Anticommuting sets for a compass model on a graph of seven sites and eight bonds

Each site has a spin ½ with Pauli matrices X, Y, Z, and a string is a product of these. Enclose the lowest eigenvalue E₀ of
  (a) H = −2Z₁Z₂ − 3X₁X₃ − 2X₂X₄ − 3Z₃Z₄ − 2Y₃Y₅ − Y₄Y₆ − 2X₅X₆ − Z₆Z₇
  (b) H = −X₁X₂ + 3Z₁Z₃ + 3Z₂Z₄ − 3X₃X₄ − 3Y₃Y₅ − 3Y₄Y₆ + 3Z₅Z₆ − X₆X₇
  (c) H = 3X₁X₂ + Z₁Z₃ + 3Z₂Z₄ + 2Y₃Y₄ + 2X₃X₅ + 3X₄X₆ + Z₅Z₆ + 2Y₆Y₇

Bounds are rounded outwards (lower ones down, upper ones up). Percentages come from the rounded numbers as printed.

(a) Giving each term its own lowest eigenvalue, E₀ ≥ −16. These terms anticommute:
  Z₁Z₂ with X₁X₃, X₂X₄
  X₁X₃ with Z₃Z₄, Y₃Y₅
  X₂X₄ with Z₃Z₄, Y₄Y₆
  Z₃Z₄ with Y₃Y₅, Y₄Y₆
  Y₃Y₅ with X₅X₆
  Y₄Y₆ with X₅X₆, Z₆Z₇
  X₅X₆ with Z₆Z₇
A sum Σ aP of mutually anticommuting strings squares to Σ a², so it is at least −√(Σ a²). Splitting the terms into such groups,
  −2Z₁Z₂ − 2X₂X₄ ≥ −√(4 + 4) = −2√2
  −3X₁X₃ − 3Z₃Z₄ − 2Y₃Y₅ ≥ −√(9 + 9 + 4) = −√22
  −2X₅X₆ − Y₄Y₆ − Z₆Z₇ ≥ −√(4 + 1 + 1) = −√6
and E₀ ≥ −2√2 − √6 − √22 ≥ −9.9684.

For an upper bound, take these blocks side by side (unnormalized, with Z = 1 on ↑):
  |↑↑↑⟩ + |↑↑↓⟩ + 6|↑↓↑⟩ − 6|↑↓↓⟩ + 2|↓↑↑⟩ − 2|↓↑↓⟩ on sites 1, 3 and 5, with ⟨Z₁⟩ = 33/41, ⟨Z₃⟩ = −31/41, ⟨X₅⟩ = −39/41, ⟨X₁X₃⟩ = 24/41, ⟨Y₃Y₅⟩ = 12/41
  |↑↑↓⟩ + 7|↑↓↑⟩ − 4|↑↓↓⟩ + 2|↓↑↑⟩ − |↓↑↓⟩ on sites 2, 4 and 6, with ⟨Z₂⟩ = 61/71, ⟨Z₄⟩ = −59/71, ⟨X₆⟩ = −60/71, ⟨Z₆⟩ = 35/71, ⟨X₂X₄⟩ = 36/71, ⟨Y₄Y₆⟩ = 14/71
  |↑⟩ on site 7, with ⟨Z₇⟩ = 1
A term's mean is the product of its parts' means in the blocks. This gives ⟨H⟩ = −2·(33/41)·(61/71) − 3·(24/41) − 2·(36/71) − 3·(−31/41)·(−59/71) − 2·(12/41) − 14/71 − 2·(−39/41)·(−60/71) − 35/71 ≤ −8.9213.

Hence −9.9684 ≤ E₀ ≤ −8.9213, a gap of 12% of the trial energy's depth below the spectrum's mean (at 0). Numerically (uncertified) E₀ ≈ −9.9057, so the upper bound has 94% of the slack.

(b) Term by term, E₀ ≥ −20. These terms anticommute:
  X₁X₂ with Z₁Z₃, Z₂Z₄
  Z₁Z₃ with X₃X₄, Y₃Y₅
  Z₂Z₄ with X₃X₄, Y₄Y₆
  X₃X₄ with Y₃Y₅, Y₄Y₆
  Y₃Y₅ with Z₅Z₆
  Y₄Y₆ with Z₅Z₆, X₆X₇
  Z₅Z₆ with X₆X₇
Grouping the terms,
  −X₁X₂ + 3Z₂Z₄ ≥ −√(1 + 9) = −√10
  3Z₁Z₃ − 3X₃X₄ − 3Y₃Y₅ ≥ −√(9 + 9 + 9) = −3√3
  3Z₅Z₆ − 3Y₄Y₆ − X₆X₇ ≥ −√(9 + 9 + 1) = −√19
and E₀ ≥ −3√3 − √10 − √19 ≥ −12.7174.

Putting a = ⟨P⟩ gives Σ⟨P⟩² ≤ 1 on any such set. These inequalities can be added with weights, even where the sets overlap. The weighted sets
  2 × {X₁X₂, Z₂Z₄}
  7 × {Z₁Z₃, X₃X₄, Y₃Y₅}
  1 × {Y₃Y₅, Z₅Z₆}
  4 × {Z₂Z₄, X₃X₄, Y₄Y₆}
  5 × {Y₄Y₆, Z₅Z₆, X₆X₇}
add up to 2⟨X₁X₂⟩² + 7⟨Z₁Z₃⟩² + 6⟨Z₂Z₄⟩² + 11⟨X₃X₄⟩² + 8⟨Y₃Y₅⟩² + 9⟨Y₄Y₆⟩² + 6⟨Z₅Z₆⟩² + 5⟨X₆X₇⟩² ≤ 19. By Cauchy–Schwarz, with each squared coupling divided by its coefficient in that sum,
  ⟨H⟩² ≤ 19·(1/2 + 9/7 + 9/6 + 9/11 + 9/8 + 9/9 + 9/6 + 1/5) = 463999/3080,
so E₀ ≥ −12.2740.

For an upper bound, start from the uniform mixture with Z₁Z₃ = Z₂Z₄ = Z₅Z₆ = −1. With c = cos θ and s = sin θ, U = exp(iθG/2) has U†PU = cP + i·sPG if P anticommutes with G. Apply U in turn for
  G = Y₃X₅Z₆, c₁ = 15/17, s₁ = −8/17
  G = Z₂X₄Y₆, c₂ = 15/17, s₂ = −8/17
  G = Z₂X₃Y₄, c₃ = 12/13, s₃ = 5/13
Only products of the fixed strings have nonzero means in the starting state, so ⟨X₁X₂⟩ = ⟨X₆X₇⟩ = 0, ⟨Z₁Z₃⟩ = −c₁c₃ = −180/221, ⟨Z₂Z₄⟩ = −c₂c₃ = −180/221, ⟨X₃X₄⟩ = c₂s₃ = 75/221, ⟨Y₃Y₅⟩ = −s₁c₃ = 96/221, ⟨Y₄Y₆⟩ = −s₂ = 8/17, ⟨Z₅Z₆⟩ = −c₁c₂ = −225/289. This gives ⟨H⟩ = 3·(−180/221) + 3·(−180/221) − 3·(75/221) − 3·(96/221) − 3·(8/17) + 3·(−225/289) ≤ −10.9555.

Hence −12.2740 ≤ E₀ ≤ −10.9555, a gap of 12% of the trial energy's depth below the spectrum's mean (at 0). Numerically E₀ ≈ −12.0624, so the upper bound has 84% of the slack.

(c) Term by term, E₀ ≥ −17. These terms anticommute:
  X₁X₂ with Z₁Z₃, Z₂Z₄
  Z₁Z₃ with Y₃Y₄, X₃X₅
  Z₂Z₄ with Y₃Y₄, X₄X₆
  Y₃Y₄ with X₃X₅, X₄X₆
  X₃X₅ with Z₅Z₆
  X₄X₆ with Z₅Z₆, Y₆Y₇
  Z₅Z₆ with Y₆Y₇
Grouping the terms,
  3X₁X₂ + 3Z₂Z₄ ≥ −√(9 + 9) = −3√2
  Z₁Z₃ + 2Y₃Y₄ + 2X₃X₅ ≥ −√(1 + 4 + 4) = −3
  3X₄X₆ + Z₅Z₆ + 2Y₆Y₇ ≥ −√(9 + 1 + 4) = −√14
and E₀ ≥ −3 − 3√2 − √14 ≥ −10.9843.

The weighted sets
  7 × {X₁X₂, Z₂Z₄}
  5 × {Z₁Z₃, Y₃Y₄, X₃X₅}
  3 × {Z₂Z₄, Y₃Y₄, X₄X₆}
  6 × {X₄X₆, Z₅Z₆, Y₆Y₇}
add up to 7⟨X₁X₂⟩² + 5⟨Z₁Z₃⟩² + 10⟨Z₂Z₄⟩² + 8⟨Y₃Y₄⟩² + 5⟨X₃X₅⟩² + 9⟨X₄X₆⟩² + 6⟨Z₅Z₆⟩² + 6⟨Y₆Y₇⟩² ≤ 21. By Cauchy–Schwarz,
  ⟨H⟩² ≤ 21·(9/7 + 1/5 + 9/10 + 4/8 + 4/5 + 9/9 + 1/6 + 4/6) = 1159/10,
so E₀ ≥ −10.7657.

For an upper bound, take these blocks side by side:
  2|↑↑↑⟩ + 4i|↑↑↓⟩ − 2i|↑↓↑⟩ − 5|↑↓↓⟩ + 2|↓↑↑⟩ + 5i|↓↑↓⟩ − 2i|↓↓↑⟩ − 4|↓↓↓⟩ on sites 1, 3 and 5, with ⟨X₁⟩ = 48/49, ⟨Y₃⟩ = 32/49, ⟨Z₅⟩ = −33/49, ⟨Z₁Z₃⟩ = −9/49, ⟨X₃X₅⟩ = −36/49
  2i|↑↑↑⟩ − 3|↑↑↓⟩ + 6|↑↓↑⟩ + 2i|↑↓↓⟩ − 4i|↓↑↑⟩ + 5|↓↑↓⟩ − 4|↓↓↑⟩ − i|↓↓↓⟩ on sites 2, 4 and 6, with ⟨X₂⟩ = −98/111, ⟨Y₄⟩ = −26/37, ⟨Y₆⟩ = 28/37, ⟨Z₆⟩ = 11/37, ⟨Z₂Z₄⟩ = −17/37, ⟨X₄X₆⟩ = −20/37
  |↑⟩ − i|↓⟩ on site 7, with ⟨Y₇⟩ = −1
This gives ⟨H⟩ = 3·(48/49)·(−98/111) − 9/49 + 3·(−17/37) + 2·(32/49)·(−26/37) + 2·(−36/49) + 3·(−20/37) + (−33/49)·(11/37) + 2·(28/37)·(−1) ≤ −9.8792.

Hence −10.7657 ≤ E₀ ≤ −9.8792, a gap of 9.0% of the trial energy's depth below the spectrum's mean (at 0). Numerically E₀ ≈ −10.5063, so the upper bound has 71% of the slack.